The one-dimensional soft-Coulomb model of Li₂²⁺

Four electrons on a continuous line repel by w(r) = 1/√(r² + 0.25), in atomic units. Fixed nuclei of charges 3 and 3 at x = −2 and 2 attract each with v(x) = −3/√((x + 2)² + 0.25) − 3/√((x − 2)² + 0.25). E is the lowest singlet, and E′ the second singlet. Nuclear repulsion is not included.

Bounds, including those on v and orbital energies, are rounded outwards (lower ones down, upper ones up). Gaps come from the printed numbers.

Cutting the line at ±10 with Neumann conditions can only lower E, and v ≥ −0.625 outside. With one, two, three or four electrons out there, their repulsion dropped and the rest bounded as below, the energy is at least −13.188 − 0.625 = −13.813, −9.815 − 2 × 0.625 = −11.065, −5.041 − 3 × 0.625 = −6.916 or −4 × 0.625 = −2.500. So a lower bound for |x| < 10 holds on the whole line, up to −13.813.

At the nuclei, v(2) = −3/√16.25 − 6 = −6.744. Inside the cuts, orbitals 1 to 8 have energies of at least −5.041, −5.034, −3.018, −2.721, −2.056, −1.586, −1.210, −0.956. Dropping w gives E ≥ −2 × 5.041 − 2 × 5.034 = −20.150.

A preliminary trial state gives E ≤ −16.25. Bazley's inequality w ≥ P[P(w + c)⁻¹P]⁻¹P − c holds for any projection P and shift c > 0. If P keeps the orbital products with energy under the cutoff −16.25 + 6c, all others stay at or above −16.25, and a finite matrix gives the bound. Projected singly, the pairs in the orbitals (1,1,2,2), even or odd under exchange, would trade means for harmonic means:
pair | number | ⟨w⟩ | 1/⟨1/(w + 0.05)⟩ − 0.05
(1,1) even | 1 | 0.857 | 0.447
(1,2) odd | 3 | 0.860 − 0.599 ≈ 0.261 | 0.254
(1,2) even | 1 | 0.860 + 0.599 ≈ 1.459 | 1.308
(2,2) even | 1 | 0.862 | 0.446
First order is about −20.150 + 0.857 + 3 × 0.261 + 1.459 + 0.862 ≈ −16.189. The cutoff −15.95 keeps 16 singlets and gives −16.424. The best trial state's main configurations in the first eight orbitals have these uncertified weights.
orbitals | energy | in that matrix's lowest state | in the best trial state
(1,1,2,2) | −2 × 5.041 − 2 × 5.034 = −20.150 | 0.9893 | 0.9776
(1,2,2,5) | −5.041 − 2 × 5.034 − 2.056 = −17.165 | 0.0054 | 0.0075
(1,1,2,6) | −2 × 5.041 − 5.034 − 1.586 = −16.702 | 0.0023 | 0.0041
(1,1,2,4) | −2 × 5.041 − 5.034 − 2.721 = −17.837 | 0.0023 | 0.0020
(1,2,3,4) | −5.041 − 5.034 − 3.018 − 2.721 = −15.814 | left out | 0.0020
(1,1,2,8) | −2 × 5.041 − 5.034 − 0.956 = −16.072 | 0.0003 | 0.0010
(1,1,4,4) | −2 × 5.041 − 2 × 2.721 = −15.524 | left out | 0.0006
all others | – | 0.0004 | 0.0052

Rayleigh–Ritz with walls at ±10 gives upper bounds, and gaps are relative to w's effect, 3.89.
c | cutoff | Neumann states | lower | upper | gap | time
0.05 | −15.95 | 16 | −16.43 | −16.22 | 5.4% | 60 ms
0.3 | −14.45 | 49 | −16.342 | −16.250 | 2.4% | 90 ms
0.7 | −12.05 | 234 | −16.299 | −16.260 | 1.0% | 0.19 s
1 | −10.25 | 622 | −16.286 | −16.263 | 0.59% | 0.48 s
So −16.286 ≤ E ≤ −16.263. Removing electrons in turn (the least spin is lowest, by Lieb–Mattis) leaves Li₂³⁺ in [−13.188, −13.176], costing 3.075 to 3.110, then Li₂⁴⁺ in [−9.81476, −9.81475], costing 3.36124 to 3.37325, then Li₂⁵⁺ in [−5.04067, −5.04066], costing 4.77408 to 4.77410.

The same method encloses the other state.
state | bound without w (inside the cuts) | main orbitals and weight | lower | upper | minus E
second singlet | −18.134 | (1,1,2,3), 81% | −14.445 | −14.430 | [1.818, 1.856]

Moving the two nuclei gives:
distance | nuclear repulsion | that plus E | E′ − E
3 | 9w(3) = 2.9592 | [−13.987, −13.966] | [1.784, 1.832]
3.5 | 9w(3.5) = 2.5456 | [−14.024, −14.002] | [1.795, 1.844]
4 | 9w(4) = 2.2326 | [−14.054, −14.030] | [1.818, 1.856]
4.5 | 9w(4.5) = 1.9878 | [−14.089, −14.050] | [1.808, 1.888]
5.5 | 9w(5.5) = 1.6296 | [−14.125, −14.084] | [1.829, 1.913]